Young-diagram inequalities for the SU(5) J₂–J₃ chain

For each n ∈ ℤ, the site aₙ has five states (colours), P swaps two sites, and

H = Σₙ [4 P(aₙ, aₙ₊₂) + P(aₙ, aₙ₊₃)].

Bound the ground-state energy per site, e, in exact rationals.

Bounds are rounded outwards (lower ones down, upper ones up), but values after ≈ are rounded to the nearest. The gap and percentages come from the printed bounds.

Averaged over n, let x = ⟨P(aₙ, aₙ₊₂)⟩ and y = ⟨P(aₙ, aₙ₊₃)⟩, so that e = 4x + y. A block here is two groups of sites, with one coupling inside each and one between them. The sum P(A) of all swaps in a group equals Σ(column − row) over the boxes of its Young diagram, which has at most five rows and is written by row lengths. The swaps across are P(A; B) = P(A ∪ B) − P(A) − P(B), and α⊗β → γ gives the diagrams of A, B and A ∪ B. A block's lowest level is a linear inequality on the means, and a linear program combines these.

Single bonds give x ≥ −1 and y ≥ −1, so e ≥ −4 − 1 = −5. Such blocks of three, four, five or six gain nothing in x and y alone.

Bring in the uncoupled p = ⟨P(aₙ, aₙ₊₄)⟩, which must cancel in the end:
- P(a₁, a₂, a₃, a₇; a₄, a₅) − P(a₄, a₅) is least for [1111]⊗[2] → [21111], at (−9 + 6 − 1) − 1 = −5, tied with [211]⊗[11] → [21111], [211]⊗[2] → [2211] and [22]⊗[2] → [222], so 3x + 3y + p ≥ −5.
- 2P(a₁, a₅; a₃) − P(a₁, a₅) is least for [11]⊗[1] → [111], at 2(−3 + 1) − (−1) = −3, tied with [2]⊗[1] → [21], so 4x − p ≥ −3.
Then e = (5/3)x + (1/3)(3x + 3y + p) + (1/3)(4x − p) ≥ −5/3 − 5/3 − 1 = −13/3 ≈ −4.3333. An optimal point is x = −1, y = −1/3, p = −1.

Bring in the uncoupled q = ⟨P(aₙ, aₙ₊₅)⟩ and r = ⟨P(aₙ, aₙ₊₆)⟩, which must cancel in the end:
- 3P(a₁, a₂, a₇; a₃, a₄, a₅) − P(a₁, a₂, a₇) − P(a₃, a₄, a₅) is least for [111]⊗[21] → [21111], at 3(−9 + 3 − 0) − (−3) − 0 = −15, tied with [21]⊗[111] → [21111], [21]⊗[21] → [2211] and [3]⊗[3] → [33], so 8x + 9y + 6p − q − r ≥ −15.
- P(a₁, a₂, a₃; a₅, a₆, a₇) is least for [111]⊗[21] → [21111], at −9 + 3 − 0 = −6, tied with [21]⊗[111] → [21111], so x + 2y + 3p + 2q + r ≥ −6.
- P(a₁, a₇) is ±1, so r ≥ −1.
Then e = (3/20)x + (1/10)(8x + 9y + 6p − q − r) + (1/20)(x + 2y + 3p + 2q + r) + (3/4)(4x − p) + (1/20)r ≥ −3/20 − 3/2 − 3/10 − 9/4 − 1/20 = −17/4 = −4.25. An optimal point is x = −1, y = −1/4, p = −1, q = −1/4, r = −1.

All two-group blocks of up to six among seven consecutive sites, with 6 unknowns, stay at −17/4. The uncoupled p, q and r were picked with hindsight, by trying subsets of the means in this program's certificate.

From above, take products of antisymmetrized blocks. A swap is −1 inside one, and between blocks its mean is the chance of equal colours. Periods of 1, 2, 3, 4 and 5 sites were searched.
- Single sites, repeated every four sites: give colour 1 to a₁, colour 2 to a₂, colour 3 to a₃ and colour 4 to a₄. Then x = 0 and y = 0, so e ≤ 0.
- Pairs, repeated every five sites: antisymmetrize a₂a₄ in colours {1, 2} and a₃a₅ in colours {3, 4}; give colour 5 to a₁. Then x = (3×0 − 2×1)/5 = −2/5 and y = (3×0 + 2×1/2)/5 = 1/5, so e ≤ −7/5 = −1.4.
- Up to five sites, repeated every five sites: antisymmetrize a₁a₃a₅a₇a₉ in a singlet. Then x = (−4×1 + 1/5)/5 = −19/25 and y = 1/5, so e ≤ −71/25 = −2.84.

Numerically, weighted clusters of 7 sites certify e ≥ −4.048 (0.5 s), and a matrix-product state of bond dimension 32 certifies e ≤ −3.029 (12 s). The gap between the rational bounds −17/4 and −71/25 is 1.41, about 35% of the best upper bound's depth below the infinite-temperature energy of 1.

The matrix-product state has x = −0.804, y = 0.188, p = −0.371, q = 0.266 and r = 0.020 (uncertified).